Sturmian bounds for H₇⁶⁺ as an evenly spaced chain

Nuclei 1–7, each of charge 1, are fixed on the z axis at 0, 1.2, 2.4, 3.6, 4.8, 6 and 7.2. An electron in ℝ³, at distances r₁, …, r₇ from them, has H = −½Δ − 1/r₁ − … − 1/r₇ in atomic units. We enclose its ground energy E.

Bounds are rounded outwards (lower ones down, upper ones up), and the ratios Mv/v up for E's lower bound and down for its upper one. Gaps and percentages of −E come from the printed bounds.

The point group D∞h makes the sites within {1,7}, {2,6} and {3,5} equivalent. The table gives the distances Rᵢⱼ, the potential of the other charges Zⱼ, and ⟨H⟩ (rounded up) in each nucleus's own 1s orbital. Distances, overlaps and matrices are shown rounded, but used unrounded.
site | to 1 | to 2 | to 3 | to 4 | to 5 | to 6 | to 7 | Σ Zⱼ/Rᵢⱼ | 1s energy
1 | 0 | 1.2 | 2.4 | 3.6 | 4.8 | 6 | 7.2 | 2.04 | −2.36
2 | 1.2 | 0 | 1.2 | 2.4 | 3.6 | 4.8 | 6 | 2.74 | −2.89
3 | 2.4 | 1.2 | 0 | 1.2 | 2.4 | 3.6 | 4.8 | 2.99 | −3.12
4 | 3.6 | 2.4 | 1.2 | 0 | 1.2 | 2.4 | 3.6 | 3.06 | −3.19
Site 4 gives E ≤ −3.19, and merging all 7 units of charge gives E ≥ −24.5.

In the inner product of −½Δ + k²/2, k/rᵢ = Σₙ Pᵢₙ/n, where Pᵢₙ projects on the n² Sturmians of shell n about site i (hydrogen orbitals, all with exponent k). So H ≥ −k²/2 exactly when K = Σ ZᵢPᵢₙ/n is at most k (Birman–Schwinger). Past shell N, replacing 1/n by 1/(N+1) raises K and gives a lower bound on E, while replacing it by 0 gives an upper bound. As Σₙ Pᵢₙ = 1, either leaves a finite matrix.

For N = 1, K ≤ 3.5 + ½Σ ZᵢPᵢ₁, and that sum's nonzero eigenvalues are those of Mᵢⱼ = S(Rᵢⱼ)Zⱼ, with the overlap S(R) = (1+kR)e^(−kR). For a positive v, the top one lies between the least and greatest (Mv)ᵢ/vᵢ (Collatz–Wielandt). At k = 4.1, S(1.2) = 0.043, S(2.4) = 0.00058 and the rest are under 0.0005. Here are M, with its columns summed over equivalent sites, and a v:
M | 1,7 | 2,6 | 3,5 | 4 | v | Mv/v
1 | 1.000 | 0.043 | 0.001 | <0.001 | 1 | 1.044
2 | 0.043 | 1.000 | 0.043 | 0.001 | 1 | 1.088
3 | 0.001 | 0.043 | 1.001 | 0.043 | 1 | 1.088
4 | <0.001 | 0.001 | 0.086 | 1 | 1 | 1.088
So K ≤ 3.5 + 1.088/2 ≤ 4.1, and E ≥ −8.405.
For the upper bound, K ≥ Σ ZᵢPᵢ₁. At k = 1.77, S(1.2) = 0.373, S(2.4) = 0.075, S(3.6) = 0.013, S(4.8) = 0.0019 and the rest are under 0.0005. Here are M, with its columns summed over equivalent sites, and a v:
M | 1,7 | 2,6 | 3,5 | 4 | v | Mv/v
1 | 1.000 | 0.374 | 0.077 | 0.013 | 3 | 1.990
2 | 0.374 | 1.002 | 0.386 | 0.075 | 6 | 1.816
3 | 0.077 | 0.386 | 1.075 | 0.373 | 8 | 1.813
4 | 0.025 | 0.150 | 0.747 | 1 | 9 | 1.772
So K reaches 1.772 ≥ 1.77, and E ≤ −1.56645.

More shells, with k tuned, give these bounds in interval arithmetic. Only functions invariant under D∞h are needed, as the ground state is positive.
N | functions | tail 7/(N+1) | lower | upper | gap/(−E) | time
1 | 4 | 7/2 | −8.18 | −1.61 | 185% | 20 ms
2 | 11 | 7/3 | −5.06 | −2.14 | 82% | 10 ms
3 | 22 | 7/4 | −4.17 | −2.64 | 43% | 10 ms
4 | 36 | 7/5 | −3.83 | −2.95 | 25% | 20 ms
6 | 75 | 1 | −3.62 | −3.34 | 7.9% | 20 ms
8 | 128 | 7/9 | −3.574 | −3.489 | 2.4% | 30 ms
12 | 276 | 7/13 | −3.559 | −3.541 | 0.51% | 70 ms
16 | 480 | 7/17 | −3.5553 | −3.5489 | 0.18% | 0.3 s
20 | 740 | 1/3 | −3.5543 | −3.5509 | 0.096% | 0.5 s
From N = 12 to 20 the gap falls like N^−3.3. The upper bound passes site 4's −3.19 by N = 6. An uncertified Ritz calculation in 301 Gaussians gives −3.5531.

A cut only misprices the weight beyond it. Here, uncertified, are the N = 20 trial state's weights ⟨Pᵢₙ⟩ in percent, the Gaussians' ⟨1/rᵢ⟩ = −∂E/∂Zᵢ, and the same derivative of the N = 2 lower bound.
site | n=1 | 2 | 3 | 4 | 5 | 6 | 7 | 8 | n>8 | ⟨1/rᵢ⟩ | at N=2
1 | 0.5 | 2.3 | 6.6 | 12.2 | 17.0 | 18.5 | 15.4 | 10.4 | 17.1 | 0.311 | 0.959
2 | 6.7 | 11.6 | 18.5 | 19.7 | 16.7 | 11.6 | 6.6 | 3.2 | 5.4 | 0.516 | 1.16
3 | 26.5 | 24.8 | 22.4 | 12.4 | 7.4 | 2.7 | 1.7 | 0.6 | 1.5 | 0.873 | 1.40
4 | 41.2 | 30.1 | 18.9 | 5.0 | 3.3 | 0.1 | 0.7 | 0.1 | 0.6 | 1.09 | 1.50
So ⟨−½Δ⟩ ≈ −3.553 + 2×0.311 + 2×0.516 + 2×0.873 + 1.09 ≈ 0.94. Cutting only some sites from 20 shells to 2 drops the lower bound from −3.555 to −4.172 for {1,7} (17% of −E), −3.904 for {2,6} (9.8%), −3.696 for {3,5} (4.0%) and −3.581 for {4} (0.73%).

Changing the charge of {4}, at N = 20:
charge | E
0.25 | [−2.9203, −2.9161]
0.5 | [−3.0968, −3.0931]
0.75 | [−3.3051, −3.3018]
1 | [−3.5543, −3.5509]
1.25 | [−3.8521, −3.8478]
1.5 | [−4.2040, −4.1972]
E is concave in it, with slope −⟨1/r₄⟩. So the chords from 1 to 0.75 and 1.25 prove 0.98 ≤ ⟨1/r₄⟩ ≤ 1.21.